Exactly solvable pieces for the spin-1/2 Heisenberg model on the J₁–J₂ honeycomb lattice, J = (1, 1/2)

Spins 1/2 sit on the infinite J₁–J₂ honeycomb lattice. Its 2D cell has two sites (A1, A2), and A2(−1,0) is A2 shifted by (−1,0) cells. Each cell's nine bonds form two symmetry classes:
class 1, J₁ = 1: A1–A2, A1–A2(−1,0), A1–A2(0,−1) (first neighbours, making a connected net)
class 2, J₂ = 1/2: A1–A1(1,0), A1–A1(0,1), A1–A1(1,−1), A2–A2(1,0), A2–A2(0,1), A2–A2(1,−1) (second neighbours, making separate nets)
H = Σ J Sᵢ·Sⱼ counts each bond once, with ħ = 1. Bound the ground-state energy per site, e.

Decimal bounds are rounded outwards (lower ones down, upper ones up). Gaps and percentages come from the printed numbers.

Let cₖ be the mean of ⟨S·S⟩ over class k. The classes have 3/2 and 3 bonds per site, so e = (3/2)c₁ + (3/2)c₂. An operator inequality on a small piece, averaged over its symmetry copies, constrains c₁ and c₂ in any state. Minimizing e under such constraints gives a lower bound. A piece's sites are numbered as listed, and a sum of spins shares its letter with its quantum number.

Single bonds allow −3/4 ≤ c₁, c₂ ≤ 1/4, so e ≥ −9/4, with the optimum c = (−3/4, −3/4).

Stars.
(a) On the four-arm star {A1, A2, A1(1,0), A2(−1,0), A2(0,−1)}, K = S₂+S₃+S₄+S₅ and T = S₁+K give S₁·K = (1/2)T(T+1) − (1/2)K(K+1) − 3/8, with minimum −3/2 at (K, T) = (2, 3/2) (next −1 at (1, 1/2), then 0 at (0, 1/2)). Its bonds 1–2, 1–4, 1–5 (class 1) and 1–3 (class 2) give 3c₁ + c₂ ≥ −3/2, which the last optimum's −3 violates.
(b) On the nine-arm star {A1, A2, A1(1,0), A1(−1,0), A1(0,1), A1(0,−1), A2(−1,0), A2(0,−1), A1(1,−1), A1(−1,1)}, K = S₂+…+S₁₀ and T = S₁+K give S₁·K = (1/2)T(T+1) − (1/2)K(K+1) − 3/8, with minimum −11/4 at (K, T) = (9/2, 4) (next −9/4 at (7/2, 3), then −7/4 at (5/2, 2)). Its bonds 1–2, 1–7, 1–8 (class 1) and 1–3, 1–4, 1–5, 1–6, 1–9, 1–10 (class 2) give 3c₁ + 6c₂ ≥ −11/4, which the last optimum's −27/4 violates.
By (a) and (b), e = (3/10)(3c₁ + c₂) + (1/5)(3c₁ + 6c₂) ≥ −9/20 − 11/20 = −1, now at c = (−5/12, −1/4).

Simplices.
(c) On the triangle {A1, A1(1,0), A1(1,−1)}, T = S₁+S₂+S₃ gives S₁·S₂ + S₁·S₃ + S₂·S₃ = (1/2)T(T+1) − 9/8, with minimum −3/4 at T = 1/2 (next 3/4 at 3/2). Its three bonds of class 2 give 3c₂ ≥ −3/4, which the last optimum's −3/4 just meets.
(d) The triangle {A1, A2, A1(1,0)} has the levels of (c). Its bonds 1–2, 2–3 (class 1) and 1–3 (class 2) give 2c₁ + c₂ ≥ −3/4, which the last optimum's −13/12 violates.
By (c) and (d), e = (1/4)(3c₂) + (3/4)(2c₁ + c₂) ≥ −3/16 − 9/16 = −3/4, now at c = (−1/4, −1/4).

Complete multipartite pieces gain nothing, as c = (−1/4, −1/4) still satisfies all 3 inequalities kept for these pieces, which aren't listed here.

Pieces with weighted inner bonds.
(e) On the 6-site piece {A1, A2, A1(1,0), A1(0,1), A2(−1,0), A2(0,−1)}, K = S₃+S₄, L = S₅+S₆, M = K+L and T = S₁+S₂+M give S₁·S₂ + S₁·M + S₂·M + S₅·S₆ + S₃·S₄ = (1/2)T(T+1) − (1/2)M(M+1) + (1/2)L(L+1) + (1/2)K(K+1) − 9/4, with minimum −9/4 at (K, L, M, T) = (0, 0, 0, 0), (0, 1, 1, 0) and (1, 1, 2, 1) (next −5/4), up to swapping like groups of sites. Its five class-1 and six class-2 bonds give 5c₁ + 6c₂ ≥ −9/4, which the last optimum's −11/4 violates.
(f) On the 6-site piece {A1, A2, A1(1,0), A1(0,1), A2(−1,0), A2(0,−1)}, K = S₁+S₂, L = S₃+S₄+S₅+S₆ and T = K+L give K·L + 3S₁·S₂ = (1/2)T(T+1) − (1/2)L(L+1) + K(K+1) − 9/4, with minimum −9/4 at (K, L, T) = (0, 0, 0), (0, 1, 1), (0, 2, 2) and (1, 2, 1) (next −5/4 at (1, 1, 0)). Its bonds 1–2, 1–5, 1–6, 2–3, 2–4 (class 1) and 1–3, 1–4, 2–5, 2–6 (class 2), counted with their weights, give 7c₁ + 4c₂ ≥ −9/4, which the last optimum's −11/4 violates.
By (e) and (f), e = (9/44)(5c₁ + 6c₂) + (3/44)(7c₁ + 4c₂) ≥ −81/176 − 27/176 = −27/44, now at c = (−9/44, −9/44).

Trial states give upper bounds.
Put A2 down and A1 up, reversing with each step along the second axis. Then 2 of 3 and 4 of 6 bonds are antiparallel, so c = (−1/12, −1/12) and e ≤ −1/4 = −0.25.
On each antiparallel bond of class 1, with i up and j down, now apply exp(−2iθ SˣᵢSʸⱼ), and write s = sin θ, u = cos θ. These gates commute, and a partner of spin S shortens a site's mean spin by u^(2S). Summing 2S over a site's partners gives m = 2. With g = uᵐ⁻¹, a gated bond's ⟨S·S⟩ is multiplied by gᵢgⱼ + s(gᵢ + gⱼ), and any other's by u^(2S) for each partner that its ends don't share:
  c₁ = −(1/6)u² + (1/12)u⁴ − (1/3)su
  c₂ = (1/12)u² − (1/6)u⁴
At s = 0.48, c ≈ (−0.21927, −0.03458) and e ≤ −0.3807.
Or isolate the bond {A1, A2}, repeated in every cell. Rotation-averaged ground states make all other bonds vanish. So e ≤ (−3/4)/2 = −3/8 = −0.375.

Each row keeps the pieces above it, except in the last column. Gaps run from the exact fractions above to the −0.3807 of the gated state, relative to its magnitude.
pieces added | inequalities kept for these pieces (the strongest for each left side) | e ≥ | gap | e ≥ from these and single bonds
single bonds | 4 | −2.2500 | 491% | −2.2500
stars | 7 | −1.0000 | 163% | −1.0000
simplices | 3 | −0.7500 | 97% | −0.7500
complete multipartite pieces | 3 | −0.7500 | 97% | −0.7500
pieces with weighted inner bonds | 59 | −0.6137 | 61% | −0.6137
The last column also rests on:
  4c₁ + 4c₂ ≥ −2, from equal weights on the square pyramid {A2, A1, A2(1,−1), A1(1,0), A2(0,−1)}
  for complete multipartite pieces, e = (3/8)(4c₁ + 4c₂) ≥ −3/4
Of the inequalities kept in all rows together, 65 aren't printed above, as no bound in the table needs them.

So −0.6137 ≤ e ≤ −0.3807. The gated state leaves slack 0.9462 in (e) and 0.5768 in (f). Multiplied by 9/44 and 3/44, that is 83% and 17% of the gap of 0.2330. With e ≤ −0.3807, single bonds and the lettered inequalities force −0.412 ≤ c₁ ≤ −0.003; −0.250 ≤ c₂ ≤ 0.158.

Varying J₂ alone also uses:
  9c₁ + 3c₂ ≥ −3, from weights 3 (1–2, 1–3, 1–4) and 1 (2–3, 2–4, 3–4) on the tetrahedron {A1, A2, A2(−1,0), A2(0,−1)}
  15c₂ ≥ −13/4, from weights 2 (1–2, 1–3, 1–4, 1–5, 1–6, 1–7) and 1 (2–3, 4–5, 6–7) on the three-triangle windmill {A1, A1(1,0), A1(0,1), A1(−1,0), A1(−1,1), A1(0,−1), A1(1,−1)}
The bound is then a broken line:
J₂ | optimal c | e ≥
0 to 1/6 | (−5/12, 1/4) | −5/8 + (3/4)J₂
1/6 to 2/7 | (−7/20, 1/20) | −21/40 + (3/20)J₂
2/7 to 3/5 | (−9/44, −9/44) | −27/88 − (27/44)J₂
3/5 to 2 | (−19/100, −13/60) | −57/200 − (13/20)J₂